Lower bounds from smaller clusters, for charges (+1, −2, +4, −3) of masses (10, 10, 5, 1)

Four point charges move in continuous three-dimensional space, with H = Σ pᵢ²/2mᵢ + Σᵢ<ⱼ qᵢqⱼ/rᵢⱼ and ħ = 1. Particles 1 to 4 have charges +1, −2, +4, −3 and masses 10, 10, 5, 1. E is the bottom of the spectrum, at zero total momentum. Labels such as 12 name groups of particles. Bound E by splitting H.

Bounds are rounded outwards (lower ones down, upper ones up). Gaps, and percentages of them, come from the printed numbers.

If H is split into pieces, E is at least the sum of their ground energies. An attraction −g/r with kinetic energy νk²/2, where the momentum k is conjugate to the separation, has the ground energy −g²/(2ν). An isolated pair has ν = 1/mᵢ + 1/mⱼ:
attracting pairs | g | ν | energy alone
12 | 2 | 0.2 | −10
14 | 3 | 1.1 | −45/11
23 | 8 | 0.3 | −320/3
34 | 12 | 1.2 | −60

Drop the repulsions (13, 24) and divide each particle's kinetic energy equally among its attractions. Rounded down, the pairs get ν₁₂ = 0.1; ν₁₄ = 0.55; ν₂₃ = 0.15; ν₃₄ = 0.6, so E ≥ −½[4/0.1 + 9/0.55 + 64/0.15 + 144/0.6] ≥ −361.52. Better, particle 1 gives all to 12; 2 gives all to 23; 3 gives all to 23; 4 gives 0.2 to 14 and 0.8 to 34. Then ν₁₂ = 0.1; ν₁₄ = 0.2; ν₂₃ = 0.3; ν₃₄ = 0.8, and E ≥ −½[4/0.1 + 9/0.2 + 64/0.3 + 144/0.8] ≥ −239.17.

At zero total momentum p₁ can be eliminated, and any combination Σcₙpₙ with cⱼ − cᵢ = 1 (and c₁ = 0) is conjugate to the separation of i and j. A semidefinite program picks
k₁₂ = p₂ + 0.9p₃ + 0.75p₄, ν₁₂ = 0.1286
k₁₄ = 0.33p₂ + 0.36p₃ + p₄, ν₁₄ = 0.291
k₂₃ = −0.33p₂ + 0.67p₃ + 0.24p₄, ν₂₃ = 0.29
k₃₄ = −0.08p₂ − 0.16p₃ + 0.84p₄, ν₃₄ = 1.017
To three decimals, Σνk² is 0.198p₂² + 0.298p₃² + 1.098p₄² + 0.198p₂·p₃ + 0.202p₂·p₄ + 0.203p₃·p₄, and twice the kinetic energy is 0.2p₂² + 0.3p₃² + 1.1p₄² + 0.2p₂·p₃ + 0.2p₂·p₄ + 0.2p₃·p₄. Unrounded, the latter minus the former is positive semidefinite. So E ≥ −½[4/0.1286 + 9/0.291 + 64/0.29 + 144/1.017] ≥ −212.16.

A triple can also keep part of a repulsion. Each takes a positive part of the kinetic form, which fixes its three ν (rounded here, with their shares of the isolated values; the rest of each is spent in triples that lack that pair). Its energy is at least inf (hφ)/φ for its Hamiltonian h and any φ > 0 (Barta). Here log φ is a polynomial of 255 terms in compactified distances, and Bernstein expansions verify the infimum. With optimized shares:
123: potential −2/r₁₂ − 1.92/r₂₃ + 2/r₁₃, with ν₁₂ = 0.09525 (48%), ν₂₃ = 0.07244 (24%), ν₁₃ = 0.05293 (18%). Its pair 23 alone would have −25.44, and the triple is above −25.593.
234: potential −6.08/r₂₃ − 8.76/r₃₄ + 6/r₂₄, with ν₂₃ = 0.2275 (76%), ν₃₄ = 0.6673 (56%), ν₂₄ = 0.5433 (49%). Its pair 23 alone would have −81.24, and the triple is above −89.957.
134: potential −3/r₁₄ − 3.24/r₃₄ + 2/r₁₃, with ν₁₄ = 0.7474 (68%), ν₃₄ = 0.5273 (44%), ν₁₃ = 0.0687 (23%). Its pair 34 alone would have −9.954, and the triple is above −12.509.
No attraction goes to 124. So E ≥ −25.593 − 89.957 − 12.509 ≥ −128.06.

From above, 200 correlated Gaussians give E ≤ −126.33, in ball arithmetic. Relative to that energy:
pieces | E ≥ | gap | seconds
pairs, equal shares | −361.52 | 186% | –
pairs, tuned shares | −239.17 | 89% | –
pairs, mixed momenta | −212.16 | 68% | 0.05
triples | −128.06 | 1.4% | 80
Thus −128.06 ≤ E ≤ −126.33, from the row for triples. Triples close 98% of the gap that pairs leave.

The rest is uncertified. The triples' own trial energies add up to −127.58, so up to about 28% of their gap comes from bounding them, and the rest from the splitting. With the repulsions dropped, the best triples would give about −208. In the Gaussian state the repulsion is 10.7 (13) and 33.8 (24), or 52% of the pairs' gap of 85.83. Each triple's mean in that state exceeds its bound. The last column is the loss, relative to |E|, of the best splitting without that triple and its copies.
triple | mean | excess, over all copies | loss without it
123 | −25.082 | 0.511 | 7.3%
234 | −89.308 | 0.649 | 35%
134 | −11.942 | 0.567 | 7.1%

The relaxations' optimal ⟨1/r⟩, beside the Gaussian state's:
pairs | coupling | pairs' optimum | triples' optimum | Gaussians
12 | −2 | 15.6 | 3.6 | 2.70
13 | +4 | dropped | 3.1 | 2.68
14 | −3 | 10.3 | 3.7 | 2.83
23 | −8 | 27.6 | 26 | 26.2
24 | +6 | dropped | 5.6 | 5.63
34 | −12 | 11.8 | 6.3 | 6.11